Which occupied and virtual blocks of T1 and T2 matter: 7 electrons in 6 orbitals of the radical N[CH]C=O

The radical C₂H₄NO (SMILES N[CH]C=O, with its heavy atoms numbered from the left). Bond lengths in Å: N–C2 1.35; C2–C3 1.41; C3–O 1.24; C2–H7 1.08. We keep 7 electrons in 6 localized ROHF/6-31G orbitals of the doublet, and freeze the other 24. Filled in the mean field: 1 = σ(C2–H7), 2 = π(C3–O), 3 = π(N–C2). Half filled: 4 = p(N) − p(C2) + p(O). Empty: 5 = π*(C2–C3–O), 6 = σ*(C2–H7).

H = Σ h_pq E_pq + ½ Σ (pq|rs)(E_pq E_rs − δ_qr E_ps), where E_pq = a_p†a_q + b_p†b_q, and a and b annihilate up and down electrons. Our bounds are for this finite model, defined by these rounded integrals, with h_pq = h_qp, (pq|rs) = (qp|rs) = (rs|pq) and all others zero. Repulsion integrals under 8 were replaced by their mean field. All energies are in millihartree.
h11 = −2842, h22 = −2194, h33 = −2420, h44 = −2232, h55 = −1962, h66 = −1920, h13 = 4, h16 = −255, h23 = −75, h24 = 108, h25 = 7, h34 = 125, h35 = −94, h45 = 170, h56 = 1
(11|11) = 700, (11|22) = 212, (11|33) = 317, (11|44) = 370, (11|55) = 319, (11|66) = 651, (22|22) = 542, (22|33) = 214, (22|44) = 323, (22|55) = 441, (22|66) = 214, (33|33) = 545, (33|44) = 364, (33|55) = 280, (33|66) = 316, (44|44) = 385, (44|55) = 369, (44|66) = 364, (55|55) = 473, (55|66) = 317, (66|66) = 655
(13|13) = 8, (14|14) = 25, (15|15) = 15, (16|16) = 159, (24|24) = 70, (25|25) = 107, (34|34) = 84, (35|35) = 27, (45|45) = 100, (46|46) = 15, (56|56) = 10
(11|16) = 10, (11|23) = 22, (11|24) = −56, (11|25) = −10, (11|34) = −68, (11|35) = 58, (11|45) = −105, (22|16) = 32, (22|23) = −18, (22|24) = 82, (22|25) = 44, (22|34) = −40, (22|35) = −13, (22|45) = 114, (33|16) = 58, (33|24) = −35, (33|34) = 89, (33|35) = −21, (33|45) = −89, (44|16) = 74, (44|23) = 9, (44|24) = −20, (44|34) = −29, (44|35) = 21, (44|45) = −43, (55|16) = 63, (55|25) = −38, (55|34) = −51, (55|35) = 13, (55|45) = 44, (66|16) = −8, (66|23) = 21, (66|24) = −54, (66|25) = −9, (66|34) = −65, (66|35) = 56, (66|45) = −101
(13|14) = −14, (13|15) = 11, (13|46) = −9, (13|56) = 8, (14|15) = −19, (14|36) = −9, (14|46) = 16, (14|56) = −13, (15|46) = −13, (15|56) = 11, (16|24) = −14, (16|34) = −22, (16|35) = 19, (16|45) = −32, (23|24) = −18, (23|25) = −15, (23|34) = −10, (23|35) = 9, (23|45) = −14, (24|25) = 71, (24|35) = −16, (24|45) = 46, (34|35) = −40, (35|45) = −26, (36|46) = −8, (46|56) = −12

We want the energy E of the lowest doublet to within 0.3, using only some blocks of the three-index conditions. A block takes each factor from one class of the mean field's orbitals: occupied (o), {1,2,3}; singly occupied (s), {4}; virtual (v), {5,6}. The variational 2-RDM (two-electron reduced density matrix) lower bound, or bootstrap, is a semidefinite program. Its unknowns are the one- and two-body moments (expectation values), and it minimizes ⟨H⟩ under conditions that the true state meets. The moments that it finds, the minimizer, need not be those of any state. They can be taken real, and averaged over spin rotations. For an open shell, averaging over rotations makes the program smaller but the bound weaker. We start with the sum rules ⟨N⟩ = 7, ⟨E_pq N⟩ = 7⟨E_pq⟩ and ⟨S²⟩ = ¾, and with ⟨O†O⟩ ≥ 0 for every O that removes two electrons (the P condition), adds two (Q) or moves one (G). At each step we try further conditions, shortlist them, and from that list keep the cheapest that meets the target, or else the cheapest that gains at least two thirds as much as the best. A new block can be a matrix of its own, or share one with other blocks, which adds the entries between them. If it joins the last matrix that we kept, we count only the rise in cost.

For orbital 1, say, α1 = a1†a1, β1 = b1†b1, α1′ = 1 − α1, n1 = E11, m1 = 2 − n1, q1 = n1 − 1, S1 is its spin, and z1, s1 and d1 project on zero, single and double occupation. A configuration lists the number of electrons in each orbital. The upper bound comes from a trial state, here the lowest doublet eigenvector, at −10512.742. Its main configurations, with their weights rounded down, are 222100 94.2%, 212110 1.4%, 202120 1.3%, 202210 0.80%, 212200 0.74%, 022102 0.69%. Numbers are computed in floating point unless they are called proved. Proved bounds are rounded outwards. Unproved energies and gains can be off by 1 in their last digit, as we round them so that they add up. Working uses the printed numbers, an expectation value given without working uses the unrounded moments, and a 0 may be a small number rounded.

Step 1. P, Q and G give −10520.112, which leaves a gap of 7.370. We show a few of the moments, rounded, in units of 10⁻⁴. We mostly pick ones that differ a lot from the trial state's, or that a test below depends on.
moment | meaning | trial state | minimizer
z1 | σ(C2–H7) empty | 76 | 105
m1n5 | holes in σ(C2–H7) times electrons in π*(C2–C3–O) | 27 | 241
n5n6 | electrons in π*(C2–C3–O) times electrons in σ*(C2–H7) | 22 | 238
q4n5 | excess electrons in orbital 4 times electrons in π*(C2–C3–O) | 86 | 75
E52² | a pair from π(C3–O) to π*(C2–C3–O) | −2317 | −2573
E54² | a pair from orbital 4 to π*(C2–C3–O) | −15 | −249
E51E64 | electrons from σ(C2–H7) to π*(C2–C3–O) and from orbital 4 to σ*(C2–H7) | 55 | 455
Against the trial state, the minimizer changes the terms of H that move no electrons by +7.69. Among the others, it saves most on moving a pair from π(C3–O) to π*(C2–C3–O) (−2.73), then a pair from orbital 4 to π*(C2–C3–O) (−2.35), then two electrons from σ(C2–H7) and orbital 4 to π*(C2–C3–O) and σ*(C2–H7) (−1.68).

To find the numbered tests, we scan thousands of simple three-index inequalities at the minimizer, and pick a few that it breaks, favouring short ones with a large estimated gain.

Erdahl's T2 condition is ⟨O†O + OO†⟩ ≥ 0 for any sum O of products of a creator followed by two annihilators. The three-body terms cancel. T2′ extends T2 by letting each of its two squares add its own single annihilators, on any of the same orbitals, to O.
(1) This tests the amplitude for moving a pair from orbital 4 to π*(C2–C3–O) with the T2′ operators u = E54a4, v = q4a5 and w = m2a4, writing (u,v) for ⟨u†v + vu†⟩.
(u,u) = ⟨½ + ½ q4 − ½ s4 − ½ q4n5⟩ = 5000 + ½(221) − ½(9771) − ½(75) = 187.5
(v,v) = ⟨1 − s4⟩ = 10000 − 9771 = 229
(w,w) = ⟨m2 + 2 z2⟩ = 737 + 2(276) = 1289
(u,v) = ⟨−E54²⟩ = 249
(u,w) = ⟨½ E54m2⟩ = ½(278) = 139
(v,w) = ⟨−½ E54m2⟩ = −½(278) = −139
For O = 3u − 3v − w, (O,O) = 9(187.5) + 9(229) + 1289 − 18(249) − 6(139) + 6(−139) = −1112.5, which is impossible. The trial state gives 1923.

(2) This tests the amplitude for moving two electrons from σ(C2–H7) and orbital 4 to π*(C2–C3–O) and σ*(C2–H7) with the T2 operators u = b1†a1b4, v = b1†a1b5 and w = a6†a1a4.
(u,u) = ⟨α1β1′β4 + α1′β1β4′⟩ = ⟨½ m1 − z1 − ⅔ S1·S4⟩ = ½(213) − 105 − ⅔(5) ≈ −1.8, which is already impossible
(v,v) = ⟨α1β1′β5 + α1′β1β5′⟩ = ⟨½ m1 − z1 − ⅔ S1·S5⟩ = ½(213) − 105 − ⅔(4) ≈ −1.2, which is already impossible
(w,w) = ⟨α1α4α6′ + α1′α4′α6⟩ = ⟨½ − ¼ m1 + ½ q4 − ¼ n6 − ¼ m1q4 + ¼ m1n6 − ¼ q4n6 + ⅓ S1·S4 − ⅓ S1·S6 − ⅓ S4·S6⟩ = 5000 − ¼(213) + ½(221) − ¼(208) − ¼(19) + ¼(411) − ¼(17) + ⅓(5) − ⅓(−2) − ⅓(7) = 5099
(u,v) = ⟨−b5†b4α1′ + b5†b4β1′⟩ = ⟨−⅙ E54m1 + ⅓ E51E14⟩ = −⅙(−16) + ⅓(1) = 3
(u,w) = ⟨a6†b4†b1a4⟩ = ⟨⅙ E61 + ⅙ E61q4 + ⅓ E41E64⟩ = ⅙(−85) + ⅙(−23) + ⅓(−569) ≈ −208
(v,w) = ⟨a6†b5†b1a4⟩ = ⟨⅓ E51E64 + ⅙ E61E54⟩ = ⅓(455) + ⅙(395) = 217.5
For O = 12u − 12v + w, (O,O) = 144(−1.8) + 144(−1.2) + 5099 − 288(3) + 24(−208) − 24(217.5) = −6409, which is impossible. The trial state gives 3813.

T1 is like T2, but for products of three annihilators.
A condition's cost is its number of Lagrange multipliers: one for an equation or inequality, and r(r + 1)/2 for each spin block with r rows, which makes 2034 for P, Q and G. Its least eigenvalue is that of its matrix at the current minimizer, in the moments' units, with a row for each distinct product of operators. Its gain is the rise in the bound when we add it and solve again.
condition | cost | least eigenvalue | gain
T1 on ooo | 37 | 9509 | 0.000
T1 on oos | 51 | 4829 | 0.000
T1 on oov | 192 | −20 | 0.247
T1 on oss | 6 | 103 | 0.000
T1 on osv | 99 | −20 | 0.166
T1 on ovv | 84 | −8.4 | 0.034
T1 on ssv | 3 | 12 | 0.000
T1 on svv | 11 | 4730 | 0.000
T1 on vvv | 3 | 9670 | 0.000
T2 on o†oo | 423 | −0.64 | 0.000
T2 on o†os | 216 | −6.1 | 0.002
T2 on o†ov | 837 | −21 | 0.322
T2 on o†ss | 6 | 13 | 0.000
T2 on o†sv | 99 | 4732 | 0.000
T2 on o†vv | 84 | 9570 | 0.000
T2 on s†oo | 51 | 4759 | 0.000
T2 on s†os | 27 | 4867 | 0.000
T2 on s†ov | 99 | −6.0 | 0.007
T2 on s†ss | 1 | 5111 | 0.000
T2 on s†sv | 13 | 4834 | 0.000
T2 on s†vv | 11 | 4906 | 0.000
T2 on v†oo | 192 | 9522 | 0.000
T2 on v†os | 99 | 4838 | 0.000
T2 on v†ov | 378 | −23 | 0.184
T2 on v†ss | 3 | 188 | 0.000
T2 on v†sv | 46 | −18 | 0.050
T2 on v†vv | 39 | −0.97 | 0.000
We keep T1 on oov, and the gap falls to 7.123.

Step 2.
moment | meaning | trial state | minimizer
d5 | π*(C2–C3–O) doubly occupied | 155 | 277
m1n5 | holes in σ(C2–H7) times electrons in π*(C2–C3–O) | 27 | 232
m2n5 | holes in π(C3–O) times electrons in π*(C2–C3–O) | 891 | 1116
E52² | a pair from π(C3–O) to π*(C2–C3–O) | −2317 | −2570
E54² | a pair from orbital 4 to π*(C2–C3–O) | −15 | −232

(3) This tests the amplitude for moving a pair from orbital 4 to π*(C2–C3–O) with the T1 operators u = a2b2a5, v = a2a4b4 and w = a2a5b5.
(u,u) = ⟨α2β2α5 + α2′β2′α5′⟩ = ⟨½ n5 + z2 − ½ m2n5⟩ = ½(641) + 279 − ½(1116) = 41.5
(v,v) = ⟨α2α4β4 + α2′α4′β4′⟩ = ⟨½ + ½ q4 − ½ s4 − ½ m2q4⟩ = 5000 + ½(193) − ½(9790) − ½(242) = 80.5
(w,w) = ⟨α2α5β5 + α2′α5′β5′⟩ = ⟨½ m2 + d5 − ½ m2n5⟩ = ½(732) + 277 − ½(1116) = 85
(u,v) = ⟨−a5†b2†b4a4⟩ = ⟨−½ E24E54⟩ = −½(−8) = 4
(u,w) = ⟨b5†b2α2′ − b5†b2α5⟩ = ⟨−½ E52n5 + ½ E52m2⟩ = −½(70) + ½(168) = 49
(v,w) = ⟨a5†b5†b4a4⟩ = ⟨½ E54²⟩ = ½(−232) = −116
For O = u − v − w, (O,O) = 41.5 + 80.5 + 85 − 2(4) − 2(49) + 2(−116) = −131, which is impossible. The trial state gives 103.

(4) This tests the amplitude for moving a pair from orbital 4 to π*(C2–C3–O) with the T2′ operators u = E54a4, v = q4a5 and w = β5a5.
(u,u) = ⟨½ + ½ q4 − ½ s4 − ½ q4n5⟩ = 5000 + ½(193) − ½(9790) − ½(88) = 157.5
(v,v) = ⟨1 − s4⟩ = 10000 − 9790 = 210
(w,w) = ⟨α5β5 + α5′β5⟩ = ⟨½ n5⟩ = ½(641) = 320.5
(u,v) = ⟨−E54²⟩ = 232
(u,w) = ⟨½ E54²⟩ = ½(−232) = −116
(v,w) = ⟨½ q4n5⟩ = ½(88) = 44
For O = 2u − 2v + w, (O,O) = 4(157.5) + 4(210) + 320.5 − 8(232) + 4(−116) − 4(44) = −705.5, which is impossible. The trial state gives 1349.

From here on we list a block on its own only if its least eigenvalue is negative, and among the six lowest for single blocks. We try only a few shared matrices: up to five that add a block to the last matrix that we kept and, from step 3, up to two that pair new blocks of the other type, T1 or T2. Where there are more to choose from, we compare their least eigenvalues, and favour low ones. We solve with 31 conditions, and list 11.
condition | cost | least eigenvalue | gain
T1 on osv | 99 | −15 | 0.075
T1 on ovv | 84 | −18 | 0.139
T2 on o†ov | 837 | −16 | 0.295
T2 on s†ov | 99 | −9.8 | 0.020
T2 on v†ov | 378 | −8.2 | 0.055
T2 on v†sv | 46 | −12 | 0.026
T1 on oov and ooo in one matrix | 187 | −12 | 0.124
T1 on oov and osv in one matrix | 351 | −42 | 0.704
T1 on oov and ovv in one matrix | 318 | −19 | 0.391
T1 on oov and svv in one matrix | 89 | −16 | 0.505
T1 on oov and vvv in one matrix | 39 | −19 | 0.374
The last addition has raised the gain of T1 on ovv from 0.034 to 0.139. We keep T1 on oov and svv in one matrix, and the gap falls to 6.618.

Step 3.
moment | meaning | trial state | minimizer
d5 | π*(C2–C3–O) doubly occupied | 155 | 264
z1 | σ(C2–H7) empty | 76 | 101
m1n5 | holes in σ(C2–H7) times electrons in π*(C2–C3–O) | 27 | 204
E52² | a pair from π(C3–O) to π*(C2–C3–O) | −2317 | −2526
E54² | a pair from orbital 4 to π*(C2–C3–O) | −15 | −217

(5) This tests the amplitude for moving an electron from σ(C2–H7) to σ*(C2–H7) with the T2 operators u = b1†a1a6, v = b4†a1a4 and w = b5†a1a4.
(u,u) = ⟨α1β1′α6 + α1′β1α6′⟩ = ⟨½ m1 − z1 + ⅔ S1·S6⟩ = −2, which is already impossible
(v,v) = ⟨α1α4β4′ + α1′α4′β4⟩ = ⟨½ s4 + ⅔ S1·S4⟩ = 4896
(w,w) = ⟨α1α4β5′ + α1′α4′β5⟩ = ⟨½ − ¼ m1 + ½ q4 − ¼ n5 − ¼ m1q4 + ¼ m1n5 − ¼ q4n5 + ⅓ S1·S4 + ⅓ S1·S5 + ⅓ S4·S5⟩ = 4889
(u,v) = ⟨−a6†b4†b1a4⟩ = ⟨−⅙ E61 − ⅙ E61q4 − ⅓ E41E64⟩ = 196
(u,w) = ⟨−a6†b5†b1a4⟩ = ⟨−⅓ E51E64 − ⅙ E61E54⟩ = −188
(v,w) = ⟨b5†b4α1′ − b5†b4α4⟩ = ⟨−½ E54 + ½ E54m4 + ⅓ E54m1 − ⅙ E51E14⟩ = −127
For O = 20u − v + w, (O,O) = 400(−2) + 4896 + 4889 − 40(196) + 40(−188) − 2(−127) = −6121, which is impossible. The trial state gives 5650.

(6) This tests the amplitude for moving a pair from orbital 4 to π*(C2–C3–O) with the T1 operators u = a2a4b4, v = a2a5b5 and w = a4b4a5.
(u,u) = ⟨α2α4β4 + α2′α4′β4′⟩ = ⟨½ + ½ q4 − ½ s4 − ½ m2q4⟩ = 5000 + ½(186) − ½(9782) − ½(256) = 74
(v,v) = ⟨α2α5β5 + α2′α5′β5′⟩ = ⟨½ m2 + d5 − ½ m2n5⟩ = ½(718) + 264 − ½(1080) = 83
(w,w) = ⟨α4β4α5 + α4′β4′α5′⟩ = ⟨½ − ½ q4 − ½ s4 + ½ q4n5⟩ = 5000 − ½(186) − ½(9782) + ½(89) = 60.5
(u,v) = ⟨a5†b5†b4a4⟩ = ⟨½ E54²⟩ = ½(−217) = −108.5
(u,w) = ⟨−a5†a2 + a5†a2α4 + a5†a2β4⟩ = ⟨½ E52q4⟩ = ½(103) = 51.5
(v,w) = ⟨−a2†b5†b4a4⟩ = ⟨−½ E24E54⟩ = −½(−11) = 5.5
For O = u + v − w, (O,O) = 74 + 83 + 60.5 + 2(−108.5) − 2(51.5) − 2(5.5) = −113.5, which is impossible. The trial state gives 97.

We solve with 32 conditions, and list 13.
condition | cost | least eigenvalue | gain
T1 on osv | 99 | −13 | 0.086
T1 on ovv | 84 | −22 | 0.139
T2 on o†os | 216 | −7.7 | 0.006
T2 on o†ov | 837 | −15 | 0.295
T2 on s†ov | 99 | −14 | 0.043
T2 on v†sv | 46 | −7.7 | 0.016
T1 on oov, svv and ooo in one matrix | 220 | −12 | 0.096
T1 on oov, svv and oss in one matrix | 72 | −11 | 0.076
T1 on oov, svv and osv in one matrix | 405 | −40 | 0.924
T1 on oov, svv and ovv in one matrix | 369 | −24 | 0.319
T1 on oov, svv and vvv in one matrix | 47 | −14 | 0.163
T2 on s†ov and v†ov in one matrix | 837 | −30 | 0.201
T2 on o†ov and s†ov in one matrix | 1476 | −26 | 0.542
We keep T1 on oov, svv and osv in one matrix, and the gap falls to 5.694.

Step 4.
moment | meaning | trial state | minimizer
z1 | σ(C2–H7) empty | 76 | 94
m1m2 | holes in σ(C2–H7) times holes in π(C3–O) | 14 | 198
m2n6 | holes in π(C3–O) times electrons in σ*(C2–H7) | 14 | 206
E52² | a pair from π(C3–O) to π*(C2–C3–O) | −2317 | −2499
E51E14 | electrons from σ(C2–H7) to π*(C2–C3–O) and from orbital 4 to σ(C2–H7) | −1 | 33
Against the trial state, the minimizer changes the terms of H that move no electrons by +6.94. Among the others, it saves most on moving a pair from π(C3–O) to π*(C2–C3–O) (−1.94), then a pair from orbital 4 to π*(C2–C3–O) (−1.47), then two electrons from π(N–C2) to orbital 4 and π*(C2–C3–O) (−1.31).

(7) This tests the amplitude for moving an electron from orbital 4 to π*(C2–C3–O) with the T2′ operators u = b1†a1b5, v = α1′a4 and w = β1′a4.
(u,u) = ⟨α1β1′β5 + α1′β1β5′⟩ = ⟨½ m1 − z1 − ⅔ S1·S5⟩ = ½(194) − 94 − ⅔(9) = −3, which is already impossible
(v,v) = ⟨α1′α4 + α1′α4′⟩ = ⟨½ m1⟩ = ½(194) = 97
(w,w) = ⟨β1′α4 + β1′α4′⟩ = ⟨½ m1⟩ = ½(194) = 97
(u,v) = ⟨−a1†b5†b1a4⟩ = ⟨⅙ E54m1 − ⅓ E51E14⟩ = ⅙(0) − ⅓(33) = −11
(u,w) = ⟨a1†b5†b1a4⟩ = ⟨−⅙ E54m1 + ⅓ E51E14⟩ = −⅙(0) + ⅓(33) = 11
(v,w) = ⟨α1′β1′⟩ = ⟨z1⟩ = 94
For O = 2u + v − w, (O,O) = 4(−3) + 97 + 97 + 4(−11) − 4(11) − 2(94) = −94, which is impossible. The trial state gives 58.

We solve with 31 conditions, and list 12.
condition | cost | least eigenvalue | gain
T1 on ovv | 84 | −26 | 0.325
T2 on o†ov | 837 | −14 | 0.194
T2 on s†ov | 99 | −4.3 | 0.065
T2 on v†ov | 378 | −10 | 0.031
T2 on v†vv | 39 | −8.3 | 0.009
T1 on oov, svv, osv and oos in one matrix | 396 | −37 | 0.416
T1 on oov, svv, osv and oss in one matrix | 108 | −22 | 0.446
T1 on oov, svv, osv and ovv in one matrix | 531 | −32 | 0.771
T1 on oov, svv, osv and ssv in one matrix | 71 | −27 | 0.152
T1 on oov, svv, osv and vvv in one matrix | 71 | −21 | 0.169
T2 on v†os and v†vv in one matrix | 246 | −28 | 0.085
T2 on s†ov and v†ov in one matrix | 837 | −27 | 0.171
The last addition has raised the gain of T1 on ovv from 0.139 to 0.325. We keep T1 on oov, svv, osv and ovv in one matrix, and the gap falls to 4.923.

Step 5.
moment | meaning | trial state | minimizer
z1 | σ(C2–H7) empty | 76 | 89
m2n6 | holes in π(C3–O) times electrons in σ*(C2–H7) | 14 | 152
n5n6 | electrons in π*(C2–C3–O) times electrons in σ*(C2–H7) | 22 | 152
E52² | a pair from π(C3–O) to π*(C2–C3–O) | −2317 | −2476
E51E64 | electrons from σ(C2–H7) to π*(C2–C3–O) and from orbital 4 to σ*(C2–H7) | 55 | 301

(8) This tests the amplitude for moving two electrons from σ(C2–H7) and orbital 4 to π*(C2–C3–O) and σ*(C2–H7) with the T2 operators u = b1†a1b5, v = b1†a1b4 and w = a6†a1a4.
(u,u) = ⟨α1β1′β5 + α1′β1β5′⟩ = ⟨½ m1 − z1 − ⅔ S1·S5⟩ = ½(186) − 89 − ⅔(6) = 0
(v,v) = ⟨α1β1′β4 + α1′β1β4′⟩ = ⟨½ m1 − z1 − ⅔ S1·S4⟩ = ½(186) − 89 − ⅔(−4) ≈ 6.7
(w,w) = ⟨α1α4α6′ + α1′α4′α6⟩ = ⟨½ − ¼ m1 + ½ q4 − ¼ n6 − ¼ m1q4 + ¼ m1n6 − ¼ q4n6 + ⅓ S1·S4 − ⅓ S1·S6 − ⅓ S4·S6⟩ = 5000 − ¼(186) + ½(147) − ¼(204) − ¼(27) + ¼(361) − ¼(35) + ⅓(−4) − ⅓(−8) − ⅓(−6) ≈ 5054
(u,v) = ⟨−b5†b4α1′ + b5†b4β1′⟩ = ⟨−⅙ E54m1 + ⅓ E51E14⟩ = −⅙(9) + ⅓(4) ≈ −0.2
(u,w) = ⟨a6†b5†b1a4⟩ = ⟨⅓ E51E64 + ⅙ E61E54⟩ = ⅓(301) + ⅙(417) ≈ 170
(v,w) = ⟨a6†b4†b1a4⟩ = ⟨⅙ E61 + ⅙ E61q4 + ⅓ E41E64⟩ = ⅙(−74) + ⅙(−20) + ⅓(−468) ≈ −172
For O = 20u − 12v − w, (O,O) = 400(0) + 144(6.7) + 5054 − 480(−0.2) − 40(170) + 24(−172) ≈ −4813, which is impossible. The trial state gives 5256.

We solve with 30 conditions, and list 10.
condition | cost | least eigenvalue | gain
T2 on o†ov | 837 | −8.3 | 0.069
T2 on s†ov | 99 | −0.78 | 0.003
T2 on v†ov | 378 | −4.3 | 0.017
T1 on oov, svv, osv, ovv and ooo in one matrix | 421 | −14 | 0.289
T1 on oov, svv, osv, ovv and oos in one matrix | 513 | −43 | 1.622
T1 on oov, svv, osv, ovv and oss in one matrix | 144 | −27 | 0.695
T1 on oov, svv, osv, ovv and ssv in one matrix | 95 | −32 | 0.545
T1 on oov, svv, osv, ovv and vvv in one matrix | 95 | −10 | 0.189
T2 on o†ov and v†os in one matrix | 1476 | −14 | 0.247
T2 on s†vv and v†ov in one matrix | 497 | −13 | 0.118
We keep T1 on oov, svv, osv, ovv and oos in one matrix, and the gap falls to 3.301.

Step 6.
moment | meaning | trial state | minimizer
s4 | orbital 4 singly occupied | 9799 | 9847
m2n6 | holes in π(C3–O) times electrons in σ*(C2–H7) | 14 | 163
n5n6 | electrons in π*(C2–C3–O) times electrons in σ*(C2–H7) | 22 | 167
E43E53 | electrons from π(N–C2) to orbital 4 and from π(N–C2) to π*(C2–C3–O) | 350 | 511
E51E64 | electrons from σ(C2–H7) to π*(C2–C3–O) and from orbital 4 to σ*(C2–H7) | 55 | 235

(9) This tests the amplitude for moving two electrons from π(C3–O) to orbital 4 and π*(C2–C3–O) with the T1 operators u = a4b4a5, v = a2b2a4 and w = a3b3a4.
(u,u) = ⟨α4β4α5 + α4′β4′α5′⟩ = ⟨½ − ½ q4 − ½ s4 + ½ q4n5⟩ = 43
(v,v) = ⟨α2β2α4 + α2′β2′α4′⟩ = ⟨½ − ½ m2 + ½ q4 + z2 − ½ m2q4⟩ = 4873
(w,w) = ⟨α3β3α4 + α3′β3′α4′⟩ = ⟨½ − ½ m3 + ½ q4 + z3 − ½ m3q4⟩ = 5053
(u,v) = ⟨−a5†b4†b2a2⟩ = ⟨−½ E42E52⟩ = 477
(u,w) = ⟨−a5†b4†b3a3⟩ = ⟨−½ E43E53⟩ = −256
(v,w) = ⟨a3†b3†b2a2⟩ = ⟨½ E32²⟩ = −17
For O = 20u − 2v + w, (O,O) = 400(43) + 4(4873) + 5053 − 80(477) + 40(−256) − 4(−17) = −6587, which is impossible. The trial state gives 4893.

We solve with 28 conditions, and list 10.
condition | cost | least eigenvalue | gain
T2 on o†oo | 423 | −2.3 | 0.004
T2 on o†os | 216 | −3.6 | 0.010
T2 on o†ov | 837 | −2.8 | 0.010
T2 on v†ov | 378 | −1.2 | 0.001
T1 on oov, svv, osv, ovv, oos and ooo in one matrix | 496 | −21 | 0.521
T1 on oov, svv, osv, ovv, oos and oss in one matrix | 171 | −38 | 0.791
T1 on oov, svv, osv, ovv, oos and ssv in one matrix | 113 | −38 | 0.515
T1 on oov, svv, osv, ovv, oos and vvv in one matrix | 113 | −5.6 | 0.145
T2 on s†ov and v†ov in one matrix | 837 | −14 | 0.030
T2 on o†oo and o†os in one matrix | 1206 | −8.6 | 0.036
We keep T1 on oov, svv, osv, ovv, oos and oss in one matrix, and the gap falls to 2.510.

Step 7.
moment | meaning | trial state | minimizer
m1m2 | holes in σ(C2–H7) times holes in π(C3–O) | 14 | 133
m1n6 | holes in σ(C2–H7) times electrons in σ*(C2–H7) | 319 | 343
m2n6 | holes in π(C3–O) times electrons in σ*(C2–H7) | 14 | 139
E62² | a pair from π(C3–O) to σ*(C2–H7) | 1 | 152
E43E53 | electrons from π(N–C2) to orbital 4 and from π(N–C2) to π*(C2–C3–O) | 350 | 494
Against the trial state, the minimizer changes the terms of H that move no electrons by +2.46. Among the others, it saves most on moving two electrons from π(N–C2) to orbital 4 and π*(C2–C3–O) (−1.15), then two electrons from σ(C2–H7) and orbital 4 to π*(C2–C3–O) and σ*(C2–H7) (−1.13), then a pair from π(C3–O) to π*(C2–C3–O) (−0.61).

(10) This tests the amplitude for moving a pair from π(C3–O) to π*(C2–C3–O) with the T1 operators u = a1a6b6, v = a1a5b5 and w = a1a2b2.
(u,u) = ⟨α1α6β6 + α1′α6′β6′⟩ = ⟨½ m1 + d6 − ½ m1n6⟩ = 1
(v,v) = ⟨α1α5β5 + α1′α5′β5′⟩ = ⟨½ m1 + d5 − ½ m1n5⟩ = 196
(w,w) = ⟨α1α2β2 + α1′α2′β2′⟩ = ⟨1 − ½ m1 − m2 + z2 + ½ m1m2⟩ = 9531
(u,v) = ⟨a6†b6†b5a5⟩ = ⟨½ E65²⟩ = 6
(u,w) = ⟨a6†b6†b2a2⟩ = ⟨½ E62²⟩ = 76
(v,w) = ⟨a5†b5†b2a2⟩ = ⟨½ E52²⟩ = −1187
For O = 20u − 6v − w, (O,O) = 400(1) + 36(196) + 9531 − 240(6) − 40(76) + 12(−1187) = −1737, which is impossible. The trial state gives 2868.

We solve with 26 conditions, and list 6.
condition | cost | least eigenvalue | gain
T2 on o†ov | 837 | −0.33 | 0.000
T1 on oov, svv, osv, ovv, oos, oss and ooo in one matrix | 520 | −19 | 0.632
T1 on oov, svv, osv, ovv, oos, oss and ssv in one matrix | 119 | −11 | 0.177
T1 on oov, svv, osv, ovv, oos, oss and vvv in one matrix | 119 | −5.3 | 0.166
T2 on o†ov and v†oo in one matrix | 1785 | −3.9 | 0.031
T2 on o†ov and o†sv in one matrix | 1476 | −3.8 | 0.019
We keep T1 on oov, svv, osv, ovv, oos, oss and ooo in one matrix, and the gap falls to 1.878.

We stop here, at our limit of seven steps.

These seven additions cost 2421, and fall short of the target. For comparison, P, Q and G would leave 1.395 with all of T1 at a cost of 2695, or 0.150 with all of T2′ at a cost of 30201.

For the member of the multiplet with Sz = S, which S₊ annihilates, instead of the average over rotations, P, Q and G alone would cost 5772 and leave an energy gap of 2.078.

For the conditions that we kept, the Lagrange multipliers write H as a constant plus terms with nonnegative expectation values (a sum-of-squares certificate, too long to print). Rounding them and the trial state, checking in exact arithmetic and rounding the result outwards proves −10514.621 ≤ E ≤ −10512.742.
Evaluating the certificate in the trial state shows where the remaining gap is, rounded so as to add up: 0.005 in P, 0.257 in Q, 0.533 in G and 1.083 in T1 on oov, svv, osv, ovv, oos, oss and ooo in one matrix.